An angle-dependent inverse-square term in three dimensions

(a) In polar coordinates in three dimensions, let K = −∇² + 4r² + V(θ)/r² with V = 1 − 6 cos²θ (ħ²/2m = 1). Decide whether K is bounded below, and if so enclose its lowest energy E₀.
(b) As in (a), with V = 1 − 16 cos²θ.

Bounds are rounded outwards (lower ones down, upper ones up). Gaps and percentages come from the rounded numbers as printed.

(a) Let Λ be the lowest level of the angular operator H = L² + V. The radial problem has Λ/r², so by Hardy's inequality K is bounded below if Λ > −1/4, and not if Λ < −1/4. The ground state of H has no node, so work among functions of θ alone. The angular Laplacian is Δψ = ψ″ + ψ′ cot θ, with weight sin θ. With c = cos θ ∈ [−1, 1], V = 1 − 6c².

For real W(θ), integrating ‖ψ′ + Wψ‖² by parts gives H = A†A + U, with A = d/dθ + W and U = V + div W − W², where div W = W′ + W cot θ. As A†A ≥ 0, Λ ≥ inf U, and a number lies under U if the difference can be written with no negative term. With W = (bc³ + ac) sin θ, U = b²c⁸ + (2ab − b²)c⁶ + (a² − 2ab + 5b)c⁴ + (−a² + 3a − 3b − 6)c² + 1 − a, and inf U is largest near a = 2.29 and b = −0.629. For W = (9c/4 − 7c³/12) sin θ,
  div W = −35c⁴/12 + 17c²/2 − 9/4 and W² = −49c⁸/144 + 427c⁶/144 − 123c⁴/16 + 81c²/16
  U = 49c⁸/144 − 427c⁶/144 + 229c⁴/48 − 41c²/16 − 5/4
  U + 83/49 = (c² − 3/7)²[(1 − c²)(7/3 − 49c²/144) + 1/12] ≥ 0
so Λ ≥ −83/49 > −1.69388.

Take ψ = 1 + 4c²/3 + c⁴/2, so that ψ′ = (−2c³ − 8c/3) sin θ. Averaging over the normalized measure, ⟨cⁿ⁺²⟩/⟨cⁿ⟩ = (n + 1)/(n + 3) and odd moments vanish, so ⟨c²⟩ = 1/3, ⟨c⁴⟩ = 1/5, ⟨c⁶⟩ = 1/7, ⟨c⁸⟩ = 1/9 and ⟨c¹⁰⟩ = 1/11. Then
  norm = ⟨c⁸/4 + 4c⁶/3 + 25c⁴/9 + 8c²/3 + 1⟩ = 1/36 + 4/21 + 5/9 + 8/9 + 1 = 671/252
  kinetic = ⟨−4c⁸ − 20c⁶/3 + 32c⁴/9 + 64c²/9⟩ = −4/9 − 20/21 + 32/45 + 64/27 = 1592/945
  potential = ⟨−3c¹⁰/2 − 31c⁸/4 − 46c⁶/3 − 119c⁴/9 − 10c²/3 + 1⟩ = −3/22 − 31/36 − 46/21 − 119/45 − 10/9 + 1 = −9153/1540
and Λ ≤ (1592/945 − 9153/1540)/(671/252) = −2903/1815 < −1.59944.

So −1.69388 ≤ Λ ≤ −1.59944, a gap of 7.0% of Λ's distance from the Hardy limit (1.35). Numerically (uncertified) Λ ≈ −1.599669. On the same scale the lower bound misses it by 7.0%, and the upper by 0.017%. As Λ < −1/4, K is unbounded below: shrinking a state sends its energy to −∞.

(b) With c = cos θ ∈ [−1, 1], V = 1 − 16c².

With W = (bc³ + ac) sin θ, U = b²c⁸ + (2ab − b²)c⁶ + (a² − 2ab + 5b)c⁴ + (−a² + 3a − 3b − 16)c² + 1 − a, and inf U is largest near a = 4.93 and b = −1.64. For W = (29c/6 − 3c³/2) sin θ,
  div W = −15c⁴/2 + 19c² − 29/6 and W² = −9c⁸/4 + 67c⁶/4 − 1363c⁴/36 + 841c²/36
  U = 9c⁸/4 − 67c⁶/4 + 1093c⁴/36 − 733c²/36 − 23/6
  U + 212/25 = (c² − 3/5)²[(1 − c²)(59/5 − 9c²/4) + 401/450] + (146/1875 − 83c²/1125) ≥ 0
so Λ ≥ −212/25 = −8.48.

Take ψ = 1 + 3c² + 7c⁴, so that ψ′ = (−28c³ − 6c) sin θ. Averaging over the normalized measure, ⟨cⁿ⁺²⟩/⟨cⁿ⟩ = (n + 1)/(n + 3) and odd moments vanish, so ⟨c²⟩ = 1/3, ⟨c⁴⟩ = 1/5, ⟨c⁶⟩ = 1/7, ⟨c⁸⟩ = 1/9 and ⟨c¹⁰⟩ = 1/11. Then
  norm = ⟨49c⁸ + 42c⁶ + 23c⁴ + 6c² + 1⟩ = 49/9 + 6 + 23/5 + 2 + 1 = 857/45
  kinetic = ⟨−784c⁸ + 448c⁶ + 300c⁴ + 36c²⟩ = −784/9 + 64 + 60 + 12 = 440/9
  potential = ⟨−784c¹⁰ − 623c⁸ − 326c⁶ − 73c⁴ − 10c² + 1⟩ = −784/11 − 623/9 − 326/7 − 73/5 − 10/3 + 1 = −706859/3465
and Λ ≤ (440/9 − 706859/3465)/(857/45) < −8.1446.

So −8.4800 ≤ Λ ≤ −8.1446, a gap of 4.2% of Λ's distance from the Hardy limit (7.90). Numerically (uncertified) Λ ≈ −8.15079. On the same scale the lower bound misses it by 4.2%, and the upper by 0.078%. As Λ < −1/4, K is unbounded below: shrinking a state sends its energy to −∞.